Ground-state phase diagram of the 3-state Potts model on the honeycomb bilayer

The infinite honeycomb bilayer consists of the integer points (x, y, z) with z = 0 or 1 and x − y not divisible by 3, with metric R² = x² + xy + y² + z². Each site has one of 3 colours s, and H = Σ J δ(sᵢ, sⱼ), counting each pair once, with couplings labelled by symmetry class.

class | R² | example | pairs per site
1 | 1 | (1,0,0) to (0,1,0), Δz = 0 | 3/2
1′ | 1 | (1,0,0) to (1,0,1), Δz = ±1 | 1/2
2 | 2 | (0,1,0) to (1,0,1) | 3/2

Bound the ground-state energy per site, E₀, for all real J₁, J₁′ and J₂.

With spatial averages P = ⟨δ(sᵢ, sⱼ)⟩, the energy per site is E = (3/2)J₁P₁ + (1/2)J₁′P₁′ + (3/2)J₂P₂. An inequality that holds in every state of a small cluster can be averaged over all the cluster's symmetry images. That makes it a linear constraint on these moments in any configuration, periodic or not. Below, a, b, c, … are the values on a cluster's sites, in order, and brackets give the classes of their pairs.

On the right triangle a (1,0,0), b (0,1,0), c (1,0,1) [ab in class 1; ac in 1′; bc in 2], weights −1, 1, 1 give ⟨Σ N²⟩ = 3 − 2P₁ − 2P₁′ + 2P₂ ≥ 1, or L₁ = 1 − P₁ − P₁′ + P₂ ≥ 0. Here N is the total weight of the sites of one colour, and 3 integers with a given sum have the least Σ N² when as equal as possible.
On the sites of L₁, weights 1, −1, 1 give ⟨Σ N²⟩ = 3 − 2P₁ + 2P₁′ − 2P₂ ≥ 1, or L₂ = 1 − P₁ + P₁′ − P₂ ≥ 0.
On the sites of L₁, weights 1, 1, −1 give ⟨Σ N²⟩ = 3 + 2P₁ − 2P₁′ − 2P₂ ≥ 1, or L₃ = 1 + P₁ − P₁′ − P₂ ≥ 0.
On the square a (1,0,0), b (0,1,0), c (1,0,1), d (0,1,1) [ab, cd in 1; ac, bd in 1′; ad, bc in 2], unit weights give ⟨Σ N²⟩ = 4 + 4P₁ + 4P₁′ + 4P₂ ≥ 4+1+1, or L₄ = −1 + 2P₁ + 2P₁′ + 2P₂ ≥ 0.

These, with the obvious P₁ ≥ 0, P₁′ ≥ 0 and P₂ ≥ 0, enclose a polytope with 7 vertices. As E is linear, its least value at a vertex bounds E₀ from below.

vertex | k with Lₖ = 0 | P₁ | P₁′ | P₂ | E
I | 1, 2, 3 | 1 | 1 | 1 | (3J₁ + J₁′ + 3J₂)/2
II | 1, 2 | 1 | 0 | 0 | 3J₁/2
III | 4 | 1/2 | 0 | 0 | 3J₁/4
IV | 1, 3 | 0 | 1 | 0 | J₁′/2
V | 4 | 0 | 1/2 | 0 | J₁′/4
VI | 2, 3 | 0 | 0 | 1 | 3J₂/2
VII | 4 | 0 | 0 | 1/2 | 3J₂/4

Periodic structures realize these:
I: colour 1 everywhere.
II: colour 1 where z ≡ 1 mod 2; otherwise colour 2 (4-site cell).
III: colour 1 at (0,1,1); colour 2 at (1,0,1); otherwise colour 3, with periods (1,1,0), (−1,2,0) (4-site cell).
IV: colour 1 where x − y ≡ 1 mod 3; otherwise colour 2 (4-site cell).
V: colour 1 at (1,0,1); colour 2 at (1,0,0); otherwise colour 3, with periods (1,1,0), (−1,2,0) (4-site cell).
VI: colour 1 where x − y + z ≡ 2 mod 3; otherwise colour 2 (4-site cell).
VII: colour 1 where x − y + z ≡ 1 mod 3; colour 2 for 0; otherwise colour 3 (4-site cell).

As all 7 are realized, the bound is always exact. A realized vertex is a ground state wherever no adjacent vertex (in brackets) is lower:
I: J₁′ + 3J₂ ≤ 0 (II), J₁ + J₂ ≤ 0 (IV), 3J₁ + J₁′ ≤ 0 (VI).
II: J₁′ + 3J₂ ≥ 0 (I), J₁ ≤ 0 (III), J₁′ ≥ 3J₁ (IV), J₂ ≥ J₁ (VI).
III: J₁ ≥ 0 (II), J₁′ ≥ 3J₁ (V), J₂ ≥ J₁ (VII).
IV: J₁ + J₂ ≥ 0 (I), 3J₁ ≥ J₁′ (II), J₁′ ≤ 0 (V), 3J₂ ≥ J₁′ (VI).
V: 3J₁ ≥ J₁′ (III), J₁′ ≥ 0 (IV), 3J₂ ≥ J₁′ (VII).
VI: 3J₁ + J₁′ ≥ 0 (I), J₁ ≥ J₂ (II), J₁′ ≥ 3J₂ (IV), J₂ ≤ 0 (VII).
VII: J₁ ≥ J₂ (III), J₁′ ≥ 3J₂ (V), J₂ ≥ 0 (VI).

The last table starts from the box in which each moment has its own range, and admits the Lₖ by cluster size. It counts the region's vertices and those that a structure realizes. The searches whose results were kept took 0.2 s.

inequalities | vertices | realized | relative volume
none | 8 | 4 | 2.09
up to 3 sites | 5 | 4 | 1.04
up to 4 sites | 7 | 7 | 1.00